Weighted cluster bounds for the t–J model on a chain with four-rings and four sites per cell at n = 7/8

Spin-½ electrons move on an infinite one-dimensional lattice with sites A, B, C and D in each cell, and the operators c are projected so that no site is doubly occupied. Each cell's bonds, with the far end's cell offset in brackets, are of five types:
  α: A–B
  β: A–C, A–D
  γ: A–A(1)
  δ: B–B(1)
  ζ: C–D(1)
Coordination numbers are 5 for A, 3 for B, and 2 for C and D.

  H = Σ_bonds [−t T_ij + J(S_i·S_j − (1/4) n_i n_j)],

with T_ij = Σ_σ (c†_iσ c_jσ + h.c.), n_i = n_i↑ + n_i↓ and S_i the spin at i. Here t = 1 and J = 0.3. There are n = 7/8 electrons per site, or 7/2 per cell, and e is the ground-state energy per site. How well do clusters of 2 to 10 sites bound e from below?

Bounds are rounded outwards (lower ones down, upper ones up), and levels are rounded down unless marked “about”; a tiny safety margin can shift even round values. Unless stated otherwise, gaps and percentages come from the printed numbers.

Single bonds. Sharing each site's terms equally among its bonds writes H − μ Σ n_i, with μ = 2.2, as a sum of two-site operators h.
  α, 1 per cell (1 = A, 2 = B): h = −T_12 + 0.3 S_1·S_2 − 0.075 n_1 n_2 − 0.44 n_1 − (11/15) n_2. With N = 0 to 2 electrons the lowest levels are 0, −44/75 − (13/75)√34 ≥ −1.5974 and −221/150.
  β, 2 per cell (1 = A, 2 = C): h = −T_12 + 0.3 S_1·S_2 − 0.075 n_1 n_2 − 0.44 n_1 − 1.1 n_2. The levels are 0, −1.8231 and −1.84.
  γ, 1 per cell (1 = A, 2 = A): h = −T_12 + 0.3 S_1·S_2 − 0.075 n_1 n_2 − 0.44(n_1 + n_2). The levels are 0, −1.44 and −1.18.
  δ, 1 per cell (1 = B, 2 = B): h = −T_12 + 0.3 S_1·S_2 − 0.075 n_1 n_2 − (11/15)(n_1 + n_2). The levels are 0, −26/15 and −53/30.
  ζ, 1 per cell (1 = C, 2 = D): h = −T_12 + 0.3 S_1·S_2 − 0.075 n_1 n_2 − 1.1(n_1 + n_2). The levels are 0, −2.1 and −2.5.
A cell has ⟨Σ n_i⟩ = 3.5, so e ≥ [−1.5974 + 2 × (−1.84) − 1.44 − 1.7667 − 2.5 + 2.2 × 3.5]/4 ≥ −0.8211.

Upper bounds come from trial states. Uncorrelated sites, filled at random, have energy about −0.0861. A Fermi sea with one fixed spin direction on each site in a doubled cell (a net spin of 0.06 per site, densities that differ by up to 0.39 on equivalent sites) gives e ≤ −0.3908. Matrix-product states of bond dimension 16, 40 and 100 give e ≤ −0.4902, −0.5009 and −0.5039. A gap is the distance from a lower bound to −0.5039, relative to the energy −0.0861 + 0.5039 = 0.4178 gained over the uncorrelated sites.

Anderson's clusters. Averaging a ground state over the lattice's symmetries keeps its energy and gives equivalent terms equal means. The equivalent sites are C ~ D. So if a cluster operator h has the same total coefficient, for each type of term, as one cell of H − μ Σ n_i, then 4e − 3.5μ = ⟨h⟩, which is at least the lowest level λ of h over all sectors of particle number and Sᶻ. Each bound has its own best μ, and a cluster's means refer to a mixture of the lowest states of h with the right density. Several clusters (I, II, …) may share h, and then their λ add. In equal sharing, each of them counts once for every symmetric copy that it has per cell. The table gives the lower bound on e when each total is shared equally, and when the shares are optimized. Sites are named by position, so B1 is site B of cell 1.
row | sites | shape | bonds | largest sector | equal weights | optimized | gap | seconds
(a) | A0 B0 C0; A0 C0 D1; A0 C0 A1; A0 B0 B1 | path; path; path; path | 1α 1β; 1β 1ζ; 1β 1γ; 1α 1δ | 6 | −0.7669 | −0.6830 | 43% | 0.1
(b) | A0 C0 D1; A0 B0 B1; A0 C0 A1 | path; path; path | 1β 1ζ; 1α 1δ; 1β 1γ | 6 | −0.7426 | −0.6831 | 43% | 0.1
(c) | A0 C0 A1 D1; A0 B0 A1 B1 | 4-ring; 4-ring | 2β 1γ 1ζ; 2α 1γ 1δ | 12 | −0.5900 | −0.5809 | 18% | <0.1
(d) | A0 C0 A1 D1; B0 A1 B1 B2 | 4-ring; star | 2β 1γ 1ζ; 1α 2δ | 12 | −0.6590 | −0.6193 | 28% | <0.1
(e) | A0 B0 C0 A1 D1; A0 B0 C0 A1 B1 | 4-ring, one dangling site; 4-ring, one dangling site | 1α 2β 1γ 1ζ; 2α 1β 1γ 1δ | 30 | −0.6225 | −0.5806 | 18% | 0.3
(f) | A0 B0 C0 A1 D1; A0 B0 A1 B1 B2 | 4-ring, one dangling site; 4-ring, one dangling site | 1α 2β 1γ 1ζ; 2α 1γ 2δ | 30 | −0.6067 | −0.5762 | 17% | 0.2
(g) | A0 B0 C0 A1 B1 D1 | two 4-rings | 2α 2β 1γ 1δ 1ζ | 90 | −0.5755 | −0.5755 | 17% | <0.1
(h) | A0 B0 C0 D0 A1 B1 D1 | two 4-rings, one dangling site | 2α 3β 1γ 1δ 1ζ | 210 | −0.5848 | −0.5751 | 17% | 0.3
(i) | A0 B0 C0 A1 B1 D1 B2 | two 4-rings, one dangling site | 2α 2β 1γ 2δ 1ζ | 210 | −0.5750 | −0.5653 | 15% | 0.4
(j) | A0 B0 C0 A1 B1 D1 A2 B2 | three 4-rings | 3α 2β 2γ 2δ 1ζ | 560 | −0.5599 | −0.5465 | 10% | 0.9
(k) | B0 A1 B1 C1 A2 B2 D2 B3 | two 4-rings, two dangling sites | 2α 2β 1γ 3δ 1ζ | 560 | −0.5765 | −0.5575 | 13% | 0.5
(l) | A0 B0 C0 A1 B1 C1 D1 A2 D2 | three 4-rings | 2α 4β 2γ 1δ 2ζ | 1680 | −0.5662 | −0.5504 | 11% | 3
(m) | A0 B0 C0 A1 B1 C1 D1 A2 B2 D2 | four 4-rings | 3α 4β 2γ 2δ 2ζ | 4200 | −0.5467 | −0.5343 | 7.3% | 6
With equal weights (e), (f), (h), (k) and (l) each lose to some smaller cluster.

Number the sites as listed, from 1. Row (c) has bonds β 12 34, γ 13, ζ 24 in I and α 12 34, γ 13, δ 24 in II. Its optimized weights, at μ = 1.95, round to
  h on I = −2(T_12 + T_34)/2 − 0.43 T_13 − T_24 + 0.6(S_1·S_2 + S_3·S_4)/2 + 0.3 S_1·S_3 + 0.3 S_2·S_4 − 0.15(n_1 n_2 + n_3 n_4)/2 + 0.115 n_1 n_3 − 0.075 n_2 n_4 − 0.9(n_1 + n_3)/2 − 3.9(n_2 + n_4)/2.
  h on II = −(T_12 + T_34)/2 − 0.57 T_13 − T_24 + 0.3(S_1·S_2 + S_3·S_4)/2 + 0.3 S_2·S_4 − 0.075(n_1 n_2 + n_3 n_4)/2 − 0.19 n_1 n_3 − 0.075 n_2 n_4 − 1.05(n_1 + n_3)/2 − 1.95(n_2 + n_4)/2.
With 0, 1, 2, … electrons the lowest levels are about 0.00, −3.35, −5.36, −5.512, −5.510 on I; 0.00, −2.20, −3.48, −3.640, −3.640 on II. The proved minima give e ≥ [−5.5125 − 3.6401 + 1.95 × 3.5]/4 = −0.5819. A separate certificate, not shown, has less rounded coefficients, and its own minima over all particle numbers give −0.5809.

Row (k) has bonds α 23 56, β 24 57, γ 25, δ 13 36 68, ζ 47. In its certificate, at μ = 1.76, h is the sum over rows of the coefficient times the average of the operators.
operators | equal share | mean at equal shares (uncertified) | optimized coefficient, rounded
T_ij on δ bonds, total −1:
  T_13, T_68 | 2/3 | 0.28 | −0.39
  T_36 | 1/3 | 0.45 | −0.61
S_i·S_j on δ bonds, total 0.3:
  S_1·S_3, S_6·S_8 | 2/3 | −0.27 | 0.15
  S_3·S_6 | 1/3 | −0.08 | 0.15
n_i n_j on δ bonds, total −0.075:
  n_1 n_3, n_6 n_8 | 2/3 | 0.65 | −0.035
  n_3 n_6 | 1/3 | 0.47 | −0.04
n_i on B, total −1.76:
  n_1, n_8 | 1/2 | 0.93 | −0.11
  n_3, n_6 | 1/2 | 0.72 | −1.65
The terms that leave no choice add −(T_23 + T_56)/2 − 2(T_24 + T_57)/2 − T_25 − T_47 + 0.3(S_2·S_3 + S_5·S_6)/2 − 0.075(n_2 n_3 + n_5 n_6)/2 + 0.6(S_2·S_4 + S_5·S_7)/2 − 0.15(n_2 n_4 + n_5 n_7)/2 + 0.3 S_2·S_5 − 0.075 n_2 n_5 + 0.3 S_4·S_7 − 0.075 n_4 n_7 − 1.76(n_2 + n_5)/2 − 3.52(n_4 + n_7)/2.
The levels are about 0.00, −3.45, −5.89, −7.31, −8.10, −8.30, −8.390, −8.390, −8.27. The proved minimum gives e ≥ [−8.3901 + 1.76 × 3.5]/4 ≥ −0.5576. A separate certificate with less rounded coefficients gives −0.5575. Equal weights let ⟨n_1⟩ exceed ⟨n_3⟩ by 0.21, and the optimum brings both to about 0.82.

Reweighting (k) gains 0.0190, or 26% of its gap at equal weights. By the unrounded bounds of separate runs, reweighting only n_i gives 65% of that gain, only n_i n_j gives 59%, only S_i·S_j gives 10% and only T_ij gives 4%. Reweighting all but n_i gives 96%, all but n_i n_j gives over 99%, all but S_i·S_j gives 90% and all but T_ij gives 95%.

The gap 0.0536 of (k) splits among the terms of H by the difference of their uncertified means:
term | coefficient per site | mean in the bound | in the best trial state | part of the gap
T_ij on α bonds | −0.25 | 0.3211 | 0.2890 | 0.008
T_ij on β bonds | −0.5 | 0.1879 | 0.1986 | −0.005
T_ij on γ bonds | −0.25 | 0.4205 | 0.3645 | 0.014
T_ij on δ bonds | −0.25 | 0.3164 | 0.2196 | 0.024
T_ij on ζ bonds | −0.25 | 0.0422 | 0.0490 | −0.002
S_i·S_j on β bonds | 0.15 | −0.3116 | −0.1211 | 0.029
n_i n_j on β bonds | −0.0375 | 0.7220 | 0.6975 | 0.001
S_i·S_j on γ bonds | 0.075 | −0.2054 | −0.1191 | 0.006
S_i·S_j on δ bonds | 0.075 | −0.2204 | −0.2802 | −0.004
n_i n_j on δ bonds | −3/160 | 0.6560 | 0.7195 | −0.001
S_i·S_j on ζ bonds | 0.075 | −0.4013 | −0.6095 | −0.016
Four smaller terms, not listed, make up −0.0004.

Result: −0.5343 ≤ e ≤ −0.5039, a gap of 7.3%. The lower bound comes from row (m), by a separate certificate that is not shown. The best mean-field energy found, −0.3908, is too high by 0.1131 to 0.1435.